Intensity-dependent Rabi model with a Kerr term: can a converged truncation be trusted?

A doublet (σz = ±1, σ₊ = σ₋† = |↑⟩⟨↓|) couples to an untruncated oscillator a. In units of a's quantum,
H = a†a + 4σz + 0.0002a†²a² + 0.45(a√(a†a) + √(a†a)a†)(σ₊ + σ₋).
Among the states that H connects to |0,↓⟩ (no quanta), the lowest level seems to settle when a few are kept. Is that plateau the sector's ground energy?

Bounds are rounded outwards (lower ones down, upper ones up). Gaps and percentages come from the printed numbers, and the percentage for the plateau is rounded up.

a√(a†a)σ₊ annihilates |0,↓⟩, and √(a†a)a†σ₊ and √(a†a)a†σ₋ alternately generate |0,↓⟩, |1,↑⟩, |2,↓⟩, |3,↑⟩, |4,↓⟩, …. In this chain d(n) = ⟨n|H|n⟩ and β(n) = ⟨n−1|H|n⟩², counting sites from 0.
|2j,↓⟩: d(2j) = 2j − 4 + 0.0002(2j)(2j−1) = 0.0008j² + 1.9996j − 4, β(2j) = 0.2025(2j)².
|2j+1,↑⟩: d(2j+1) = (2j+1) + 4 + 0.0002(2j+1)(2j) = 0.0008j² + 2.0004j + 5, β(2j+1) = 0.2025(2j+1)².
Thus d = −4, 5, −1.9996, 7.0012, 0.0024, 9.004, 2.006, 11.0084, … and β = 0, 0.2025, 0.81, 1.8225, 3.24, 5.0625, 7.29, 9.9225, ….

Cut after sites 1, 2, 3, 4, 6 and 8, the chain gives the upper bounds −4.02244402, −4.02348299, −4.02358000, −4.02358841, −4.02358951 and −4.02358953.

Further along, a flat wave of alternating sign has about this energy:
n | (d(n) + d(n+1))/2 | β(n+1) | β(n+2) | mean d minus both √β
2 | 2.5008 | 1.8225 | 3.24 | −0.649
4 | 4.5032 | 5.0625 | 7.29 | −0.447
10 | 10.52 | 24.5025 | 29.16 | 0.170
20 | 20.58 | 89.3025 | 98.01 | 1.23
40 | 40.82 | 340.4025 | 357.21 | 3.47
100 | 102.5 | 2065.7025 | 2106.81 | 11.2
200 | 208.5 | 8181.2025 | 8262.81 | 27.2
400 | 432.5 | 32562.2025 | 32724.81 | 71.2

For any weight q > 0, a link can lower the energy by at most qψ(n)² + (β/q)ψ(n−1)², by a completed square. So H ≥ diag R, with R(n) = d(n) − q(n) − β(n+1)/q(n+1) and q(0) = 0. The weights q(2j) = 0.625(2j) and q(2j+1) = 0.75(2j+1) give
R(2j) = 0.0008j² + 1.9996j − 4 − 0.625(2j) − 0.27(2j+1) = 0.0008j² + 0.2096j − 4.27,
R(2j+1) = 0.0008j² + 2.0004j + 5 − 0.75(2j+1) − 0.324(2j+2) = 0.0008j² − 0.1476j + 3.602.
So the lowest energy is E ≥ R(0) = −4.27.

Now keep up to 7 sites exact. For the tail, q(2j) = 0.5(2j) and q(2j+1) = 0.625(2j+1) give
R(2j) = 0.0008j² + 1.9996j − 4 − 0.5(2j) − 0.324(2j+1) = 0.0008j² + 0.3516j − 4.324,
R(2j+1) = 0.0008j² + 2.0004j + 5 − 0.625(2j+1) − 0.405(2j+2) = 0.0008j² − 0.0596j + 3.565.
Beyond site 6, R(n) ≥ R(8) = −2.9048 ≥ x = −4.0236, so there the pivots of H − x, eliminated inwards by p(n) = d(n) − x − β(n+1)/p(n+1), are at least q(n). From q(7) = 4.375, rounding down:
p(6): 6.0296 − 9.9225/4.375 → 3.7616
p(5): 13.0276 − 7.29/3.7616 → 11.08959
p(4): 4.026 − 5.0625/11.08959 → 3.56949
p(3): 11.0248 − 3.24/3.56949 → 10.1171
p(2): 2.024 − 1.8225/10.1171 → 1.84385
p(1): 9.0236 − 0.81/1.84385 → 8.5843
p(0): 0.0236 − 0.2025/8.5843 → 0.00001
All are positive, so E ≥ −4.0236. Each row below is a separate certificate, whose pivots keep more digits than the worked ones. With S = d(0) − E ≈ 0.0236:
last site kept | lower (pivots) | upper (chain cut there) | gap/S | time
1 | −4.0247 | −4.0224 | 0.097 | 4 ms
2 | −4.0246 | −4.0234 | 0.051 | 3 ms
3 | −4.023599 | −4.023580 | 8.1e-4 | 4 ms
4 | −4.0235950 | −4.0235884 | 2.8e-4 | 4 ms
5 | −4.02358967 | −4.02358940 | 1.1e-5 | 4 ms
6 | −4.023589601 | −4.023589518 | 3.5e-6 | 4 ms

So the plateau is the lowest level, to within 0.0004% of S. The last trial state peaks on site 0, |0,↓⟩, with ⟨a†a⟩ ≈ 0.00409 and ⟨σz⟩ ≈ −0.994 (uncertified). The first bound is short by 1044% of S.